Six s and d bosons between the U(5) and O(6) limits: the lowest L = 4 level

In the interacting boson model of a nucleus, six bosons occupy one s and five d states. With n_d the number of d bosons, d̃_m = (−1)^m d_(−m) and T_k = [d† × d̃] coupled to rank k,
H = 4 n_d − Q·Q, Q = d†s + s†d̃,
in units of the quadrupole strength. Bound E, the lowest energy with angular momentum L = 4.

After allowing for any numerical error, bounds are rounded outwards (lower ones down, upper ones up), and gaps come from the printed numbers. In the pair matrices, diagonal elements are rounded down, and the others away from zero.

Q is a generator of O(6), and Q·Q = σ(σ + 4) − τ(τ + 3) in the labels of O(6) and O(5). So at L = 4, H = f − σ(σ + 4), with f = 4 n_d + τ(τ + 3), and E is at least the sum of the parts' minima. This L allows τ = 2, 3, 4, 5, 6 with n_d = τ, τ + 2, …, and f is least at n_d = 2, τ = 2. With σ ≤ 6, E ≥ 18 − 60 ≥ −42.00. The two parts both conserve τ, and together are tridiagonal in n_d, since σ(σ + 4) = 6·10 − P†P with P = d̃·d̃ − s². At τ = 2 the diagonal is (−30, −14, 18) and the off-diagonal −(√216, √88), with no eigenvalue below −39.15. Next, τ = 3 has none below −28.62, τ = 4 none below −15.55 and τ = 5 none below 0.00, nor does the remaining τ. So E ≥ −39.15, which is sharp up to rounding, as these matrices are all of H.

H is also a sum over 15 pairs, once one-body terms are shared among 5 partners. On the pair states (s², d²) of spin 0, (sd, d²) of spin 2 and d² of spin 4, the pair Hamiltonian, rounded so that its lowest eigenvalues can only fall, is [−2, −4.4722; −4.4722, 1.2], [−2.4, 0; 0, 1.2] and 1.2, with lowest eigenvalues ≥ −5.1498, −2.4 and 1.2. So E ≥ 15·(−5.1498) ≥ −77.25. Fixing ⟨L·L⟩ = 20 gives −50.01. That optimum is no state, since its unrounded moments give ⟨|d†s − s†d̃|²⟩ ≈ −17 and ⟨T₃·T₃⟩ ≈ −1.4.

Squares of one-body operators can't be negative, so they can be subtracted from H first, as can any multiple of L·L − 20, which vanishes in this sector. The best choice, rounded, is O₁†·O₁ + 0.449 (L·L − 20), with O₁ = −0.34 d†s + 0.62 s†d̃. The pair matrices become [−1.6326, −3.5295; −3.5295, 5.9553], [−3.0327, 0; 0, 3.2613] and −3.0247, with lowest eigenvalues ≥ −3.0205, −3.0327 and −3.0247. So E ≥ 15·(−3.0327) ≥ −45.50. Unrounded, the bound is −45.37. Reoptimized, it falls to −47.62 without the squares of rank 2, while any other one kind can be left out to these digits.

The lowest L = 4 states of the three symmetry limits, and diagonalization (29 states), give upper bounds. The relaxations' moments are uncertified.
source | bound on E | ⟨n_d⟩ | ⟨n_d²⟩ | ⟨Q·Q⟩
U(5) vibrator | ≤ −29.99 | 2.00 | 4.00 | 38.00
O(6) γ-soft rotor | ≤ −38.57 | 2.86 | 9.29 | 50.00
SU(3) rotor | ≤ −25.95 | 3.94 | 16.77 | 41.72
diagonalization | ≤ −39.14 | 2.58 | 7.57 | 49.49
with squares (30 ms) | ≥ −45.37 | 2.30 | 9.34 | 54.55
pairs and L·L (20 ms) | ≥ −50.01 | 2.22 | 13.33 | 58.89
So −39.15 ≤ E ≤ −39.14, with the lower bound from the tridiagonal matrices. Relative to the quadrupole energy 49.49, the gaps are 5.8% for the separate Casimirs, 22% for pairs with ⟨L·L⟩ fixed and 13% with squares. Those last two fix only the mean of L·L, and mixing 5/39 of the true L = 12 level into the L = 0 one meets that at the energy (5/39)·18.00 + (34/39)·(−52.45) ≈ −43.42, which no positivity condition could exclude.

Two lower bounds and the upper bound, for even L up to 8:
L | tridiagonal | with squares | E ≤
0 | −52.46 | −52.51 | −52.45
2 | −47.12 | −50.95 | −47.11
4 | −39.15 | −45.37 | −39.14
6 | −28.62 | −35.49 | −28.61
8 | −15.55 | −21.98 | −15.54
E(2) − E(0) lies between 5.33 and 5.35, and the ratio [E(4) − E(0)]/[E(2) − E(0)] between 2.48 and 2.50, which excludes a harmonic vibrator's 2 and a rigid rotor's 10/3.